C–H stretches of glycolonitrile with 4 quanta

In glycolonitrile (SMILES N#CCO), with the dihedral C–C–O–H near 65°, take 2 C–H bonds that share their C atom, namely those of the CH₂ group, and no other motion. With Δrᵢ a bond's extension and Morse parameters a = (1.94, 1.98) Å⁻¹, let xᵢ = aᵢΔrᵢ ∈ ℝ, pᵢ = −i∂/∂xᵢ and yᵢ = 1 − exp(−xᵢ). Masses, angles and B3LYP/def2-SVP force constants, rounded, give in cm⁻¹

H = 68.2p₁² + 71.1p₂² − 3.12p₁p₂ + 35300y₁² + 32100y₂² + 630y₁y₂.

With eigenvalues E₀ ≤ E₁ ≤ … counted by multiplicity, enclose the cluster E₁₀ to E₁₄, in which the bonds share 4 quanta. All claims are about this model, not about experiment.

Bounds, including derived ones and the highest Ritz value, are rounded outwards (lower ones down, upper ones up), and the fraction paid for each cross term is rounded up. Percentages come from the printed numbers.

Uncoupled, the Morse levels are 3103.198(v + ½) − 68.2(v + ½)² for bond 1 and 3021.463(v + ½) − 71.1(v + ½)² for bond 2. In products of those states the cluster's diagonal energies are 14079.2 for |40⟩; 14404.8 for |31⟩; 14449.2 for |22⟩; 14212.3 for |13⟩; 13694.3 for |04⟩. Moving one quantum gives elements such as ⟨40|H|31⟩ = −33.2, ⟨31|H|22⟩ = −40.8, ⟨22|H|13⟩ = −40.6 and ⟨13|H|04⟩ = −32.9; for harmonic bonds 1 and 2 with a single quantum it would be −1.56·21.99 + 315/21.99 = −20.0, where 21.99 is the geometric mean of √(35300/68.2) and √(32100/71.1). The eigenvalues of this block are the usual local-mode estimate, and are not bounds.

To count levels, pay for each cross term out of its two squares (2|ab| ≤ a² + b²). That leaves 0.977 of the pᵢ² terms and 0.99 of the yᵢ² terms, so H is at least a sum of Morse oscillators with levels 3051.929(v + ½) − 66.6314(v + ½)² for bond 1 and 2971.544(v + ½) − 69.4647(v + ½)² for bond 2. It gives E₁₀ ≥ 13474.5, which is 216 too low. But it has just 15 states with at most 4 quanta, and the lowest of the others, |05⟩, proves E₁₅ ≥ 15751.4.

That is 1272 above the highest Ritz value in those 15 products, 14479.58, so Temple's inequality, with that Ritz vector's variance, gives E₁₄ ≥ 14466.73. For the other levels it would divide by spacings inside the cluster. Lehmann's method needs only the outer gap: if (H − λ)(H − 15751.4) is negative on a j-dimensional space, then E_(15−j) > λ. The table gives the distance between Lehmann's and Ritz's bounds before rounding (but with their floating-point margins), for three levels and for the widest in the cluster, which is also given relative to the cluster's spread of 786.

quanta in the basis | functions | E₀ | E₁₀ | E₁₄ | widest | widest/spread | time
≤ 4 | 15 | 0.00013 | 4.7 | 13 | 13 | 1.7% | 30 ms
≤ 6 | 28 | 2.6×10⁻⁶ | 0.94 | 1.4 | 2.7 | 0.34% | 30 ms
≤ 8 | 45 | 4.5×10⁻⁷ | 0.036 | 0.040 | 0.068 | 0.0087% | 30 ms
≤ 10 | 66 | 4.6×10⁻⁷ | 0.0025 | 0.0019 | 0.0028 | 0.00036% | 50 ms

The best enclosures are 3027.45413 ≤ E₀ ≤ 3027.45414 and the following. The last column is the Ritz state's weight on products with all quanta in one bond, uncertified.

level | enclosure | block's eigenvalue | which is | weight
E₁₀ | [13690.4594, 13690.4620] | 13692.18 | too high | 1.00
E₁₁ | [14074.0150, 14074.0173] | 14075.77 | too high | 0.99
E₁₂ | [14205.4207, 14205.4237] | 14207.25 | too high | 0.004
E₁₃ | [14384.4677, 14384.4705] | 14386.35 | too high | 0.01
E₁₄ | [14476.5596, 14476.5617] | 14478.29 | too high | 0.001

The same calculation encloses the lower clusters. The lowest 2 levels of a cluster span [95.127, 95.128] with 1 quantum, [173.67, 173.68] with 2, [277.25, 277.26] with 3 and [383.55, 383.56] with 4. So for these C–H bonds the span provably grows from 1 to 4 quanta.

Gaps and ratios use the printed bounds unless stated. Intermediate decimals and uncertified values are each rounded from full precision.